⁵¹Ca in the f7/2–p3/2–p1/2–f5/2 shell model with a contact force

⁵¹Ca is modelled as eleven neutrons outside an inert ⁴⁰Ca core, in the finite basis of the orbits 0f7/2, 1p3/2, 1p1/2 and 0f5/2 at ε = 0, 2.1, 4 and 6.5 MeV. They interact only through the contact force −C b³ δ(r₁ − r₂), for oscillator orbitals of length b, with C = 60 MeV. Bound the ground-state energy E, the lowest of 15,666 levels.

Bounds are rounded outwards (lower ones down, upper ones up). Gaps come from the printed numbers, and each set of other percentages is rounded to sum to 100%, counting any unlisted rest.

Some diagonal elements of the interaction V, in MeV:
f7/2–f7/2, J = 0, 2, 4, 6: −2.92, −0.69, −0.34, −0.17
f7/2–p3/2, J = 2…5: −0.84, 0, −0.26, 0
f7/2–p1/2, J = 3, 4: 0, −0.37
p3/2–p3/2, J = 0, 2: −2.16, −0.43
p3/2–p1/2, J = 1, 2: 0, −0.86
p1/2–p1/2, J = 0: −1.08
Between J = 0 pairs in f7/2, p3/2, p1/2, f5/2, V ≈ [−2.92, −1.16, −0.82, −2.53; −1.16, −2.16, −1.53, −1.01; −0.82, −1.53, −1.08, −0.71; −2.53, −1.01, −0.71, −2.19].

Average over all determinants of (f7/2)⁸ (p3/2)³. Pair counts times means of the unrounded V are 28·(−0.4169) for f7/2–f7/2, 24·(−0.2054) for f7/2–p3/2 and 3·(−0.7203) for p3/2–p3/2. With Σε = 6.3, this centroid gives E ≤ −12.46.

H is the sum over 55 pairs of V + (ε₁ + ε₂)/10, whose lowest eigenvalues are at least −5.769 (J = 0), −2.009 (J = 2), −1.583 (J = 0) and −1.132 (J = 4). So E ≥ 55·(−5.769) ≥ −317.30. By Sasaki's bound one pair state holds at most (11 − 1)/2 = 5 pairs, so filling the multiplets gives E ≥ 5·(−5.769) + 25·(−2.009) + 5·(−1.583) + 20·(−1.132) ≥ −109.63.

Minimizing ⟨H⟩ over two-body density matrices that obey necessary conditions gives a lower bound. Coupled to good angular momentum, the matrix has 94 entries. D, Q and G require ⟨O†O⟩ ≥ 0 for O = aa, a†a† and a†a, and T1 and T2 require ⟨O†O + OO†⟩ ≥ 0 for a†a†a† and a†a†a, in blocks labelled by the rank of O. Where a row's optimum clearly violates a block not yet imposed, one is named.
conditions | blocks, largest size | E ≥ | gap | violated eigenvalue | time
D | 7, 8 | −317.25 | 4832% | G(1): −6.0 | 30 ms
DQ | 14, 8 | −203.35 | 3015% | G(1): −3.5 | 60 ms
DG | 15, 13 | −16.91 | 42% | Q(0): −0.20 | 0.1 s
DQG | 22, 13 | −16.71 | 39% | T1(5/2): −0.085 | 0.1 s
+T1 | 31, 28 | −16.51 | 36% | T2(5/2): −0.014 | 0.3 s
+T2 | 41, 89 | −16.22 | 31% | – | 4 s
From above, Hartree–Fock (0.2 s) gives −12.59 and diagonalization (15,666 states, 1 s) gives −14.28. So −16.22 ≤ E ≤ −14.28 MeV, with the lower bound from the +T2 row, whose own certificate isn't printed. Gaps to that upper bound are shares of 6.27 MeV, the depth of V's lowest eigenvalue.

In the trial state, the DQG certificate's squares make up its gap of 2.43 MeV (G 92%, Q 4%, D 4%). Of its 8 G blocks, these matter most. Listed, from unrounded values, are the lowest eigenvalue at the DQ optimum, the MeV lost if the block is dropped, its squares' value in the trial state, and the main transitions in its leading square.
block | eigenvalue | loss | value | transitions
(1) | −3.50 | 12 | 0.98 | 68% f7/2→f7/2, 21% f5/2→f7/2, 7% p3/2→p3/2
(3) | −3.50 | 1.1 | 0.61 | 66% f7/2→f7/2, 10% p3/2→f7/2, 8% f5/2→f7/2
(2) | −3.50 | 0.23 | 0.48 | 26% p1/2→p3/2, 25% f5/2→f7/2, 16% f5/2→p1/2
(4) | −3.33 | 0.039 | 0.10 | 38% f5/2→f7/2, 34% p1/2→f7/2, 21% f5/2→p3/2
(5) | −3.50 | 0.028 | 0.07 | 50% f5/2→f7/2, 24% f7/2→f7/2, 15% f5/2→f5/2

The orbits' occupations (uncertified), and the number of pairs in the fullest J = 0 state, with I the total spin:
optimum | f7/2 | p3/2 | p1/2 | f5/2 | pairs | ⟨I²⟩
DQ | 4.81 | 2.19 | 1.00 | 3.00 | 36.09 | −587.8
DQG | 7.48 | 2.73 | 0.40 | 0.40 | 1.69 | 0.0
+T1 | 7.36 | 2.78 | 0.45 | 0.41 | 1.77 | 0.0
+T2 | 7.41 | 2.79 | 0.44 | 0.37 | 1.74 | 0.2
Hartree–Fock | 8.00 | 2.97 | 0.03 | <0.001 | 1.00 | 3.8
diagonalization | 7.73 | 2.79 | 0.24 | 0.25 | 1.18 | 3.8
The +T2 optimum is still no state, as an odd number of nucleons has ⟨I²⟩ ≥ 3/4.

With ⟨H⟩ ≤ −14.28 added, the last rung proves that the lowest state has, on average, 6.09 to 8.00 nucleons in f7/2, 1.42 to 3.89 in p3/2, 0.00 to 1.60 in p1/2 and 0.00 to 1.50 in f5/2.